Pairing of 50 active spin-½ atoms in shells of a 2:1 prolate trap: quasi-spin bounds

Above two frozen levels, the model keeps five levels at ε = 0, 1, 2, 3, 4 (in model units), with room for Ω = 3, 3, 6, 6, 10 time-reversed pairs. All 50 spin-½ atoms are paired (seniority 0). With p_j pairs in level j, and S₊ = Σ S_j₊ creating a pair in any state,
H = 2 p₂ + 4 p₃ + 6 p₄ + 8 p₅ − G S₊S₋, G = 0.25.
Bound the lowest energy E in this sector.

Bounds are rounded outwards (lower ones down, upper ones up), and the terms that go into them to the safe side. Gaps come from the printed numbers, unless stated otherwise.

The levels are quasi-spins 3/2, 3/2, 3, 3, 5, with S_j₊S_j₋ = p_j(Ω_j − p_j + 1). The Fermi sea p = (3, 3, 6, 6, 7) gives E ≤ 122 − 0.25·(3·1 + 3·1 + 6·1 + 6·1 + 7·4) = 110.5. The total quasi-spin is ≤ 14, so its Casimir gives S₊S₋ ≤ 25·4 = 100 and E ≥ 122 − 0.25·100 = 97. The state φ that attains 100 fills each level to 25/28, and has energy (25/28)·146 − 25 ≤ 105.36.

Schur complement. The state φ draws 25 of 28 places without replacement, so its energy variance is (25·3/27)·[964/28 − (146/28)²] ≤ 20.111. Orthogonal to φ the quasi-spin is ≤ 13, so S₊S₋ ≤ 24·3 and H ≥ 122 − 0.25·72 = 104. With φ's energy rounded down, the lower root of (105.357 − E)(104 − E) = 20.111 gives E ≥ 100.14.

Cauchy–Schwarz. Here the hole ordering S₊S₋ = S₋S₊ + 22 does better. With weights w = 0.0605, 0.0721, 0.1786, 0.2344, 0.4544 of sum 1, S₋S₊ ≤ Σ S_j₋S_j₊/w_j, so H ≥ Σ f_j(p_j) − 5.5 with convex f_j:
f₁ = −(0.25/0.0605)(p + 1)(3 − p), increments −4.13, 4.13, 12.40
f₂ = 2 p − (0.25/0.0721)(p + 1)(3 − p), increments −1.47, 5.47, 12.40
f₃ = 4 p − (0.25/0.1786)(p + 1)(6 − p), increments −1.60, 1.20, 4.00, 6.80, 9.60, 12.40
f₄ = 6 p − (0.25/0.2344)(p + 1)(6 − p), increments 1.73, 3.87, 6.00, 8.13, 10.27, 12.40
f₅ = 8 p − (0.25/0.4544)(p + 1)(10 − p), increments 3.60, 4.70, 5.80, 6.90, …, 13.50
The 25 smallest increments end at 12.40 (next: 12.40) and give p = (3, 2, 6, 6, 8), so E ≥ 0 − 6.403 + 24 + 36 + 54.096 − 5.5 ≥ 102.19.

Two-level pieces. Write H as a sum of four pieces, each with one step of the spectrum and a share of G, so that E is at least the sum of their minima. With q pairs above level k, a piece is tridiagonal in q, for two quasi-spins that Perron–Frobenius makes maximal.
k | piece | quasi-spins | q | lowest ≥
1 | 2 q − 0.005 S₊S₋ | 3/2, 25/2 | 22 to 25 | 43.542
2 | 2 q − 0.0425 S₊S₋ | 3, 11 | 19 to 22 | 34.266
3 | 2 q − 0.0875 S₊S₋ | 6, 8 | 13 to 16 | 18.898
4 | 2 q − 0.115 S₊S₋ | 9, 5 | 7 to 10 | 5.494
Piece 1 has diagonal (43.545, 45.635, 47.745, 49.875) and off-diagonal −0.005·(√207, √192, √75). Shifted by −43.542, its pivots are 0.00300, 0.368, 4.19, 6.3 > 0.
Piece 2 has diagonal (34.515, 37.025, 39.705, 42.555) and off-diagonal −0.0425·(√360, √420, √264). Shifted by −34.266, its pivots are 0.249, 0.148, 0.298, 6.7 > 0.
Piece 3 has diagonal (20.4, 22.4, 24.75, 27.45) and off-diagonal −0.0875·(√504, √660, √480). Shifted by −18.898, its pivots are 1.50, 0.933, 0.436, 0.11 > 0.
Summing all four, E ≥ 102.20.

Barta. No off-diagonal element of H is positive, so E is at least the least local energy Hψ/ψ of any ψ > 0. With the amplitude Π x_j^p_j on each placement of the 25 pairs, Hψ/ψ = Σ 2ε_j p_j − G[25 + (Σ p_j/x_j)(Σ (Ω_j − p_j) x_j)]. For x = 1, 0.847, 0.693, 0.54, 0.387, the five lowest of the 35 fillings p and the highest are
(3, 3, 6, 6, 7): 122 − 0.25·(25 + 44.3989·1.161) ≥ 102.863
(3, 0, 6, 6, 10): 140 − 0.25·(25 + 48.609·2.541) ≥ 102.871
(3, 3, 6, 3, 10): 128 − 0.25·(25 + 46.5953·1.62) ≥ 102.878
(0, 3, 6, 6, 10): 146 − 0.25·(25 + 49.1509·3) ≥ 102.886
(2, 1, 6, 6, 10): 142 − 0.25·(25 + 48.7896·2.694) ≥ 102.890
(1, 3, 6, 6, 9): 138 − 0.25·(25 + 47.5669·2.387) ≥ 103.364
So E ≥ 102.863.

The projected BCS state (S₁₊ + 0.84 S₂₊ + 0.68 S₃₊ + 0.53 S₄₊ + 0.38 S₅₊)²⁵|0⟩/25! has a squared norm of about 1.30×10⁻⁹, the t²⁵ coefficient of (1 + t)³ (1 + 0.7056 t)³ (1 + 0.4624 t)⁶ (1 + 0.2809 t)⁶ (1 + 0.1444 t)¹⁰. It has ⟨p⟩ ≈ 2.91, 2.88, 5.63, 5.40, 8.18 and, from unrounded values, Σ 2ε_j⟨p_j⟩ ≤ 126.13438 and ⟨S₊S₋⟩ ≥ 92.5586, so E ≤ 126.13438 − 0.25·92.5586 ≤ 102.9948. Barta's least and greatest local energies Hψ/ψ for a converged ψ > 0 (35 components, 20 ms) give 102.9940 ≤ E ≤ 102.9941, with ⟨p⟩ ≈ 2.91, 2.88, 5.63, 5.40, 8.18. That upper bound is a gain of 7.5059 on the sea, of which this projected state misses 0.0093%.

The column G = 0.25 gives the gap from each lower bound above to 102.9941, as a share of that gain. The other two use their own gains, and retuned, unrounded bounds.
method | G = 0.0625 | G = 0.25 | G = 1 | time
Casimir | 484% | 80% | 17% | <1 ms
Schur | 573% | 38% | 0.63% | <1 ms
Cauchy–Schwarz | 2.0% | 11% | 11% | 0.2 s
two-level pieces | 60% | 11% | 0.79% | 60 ms
Barta | 13% | 1.7% | 0.11% | 30 ms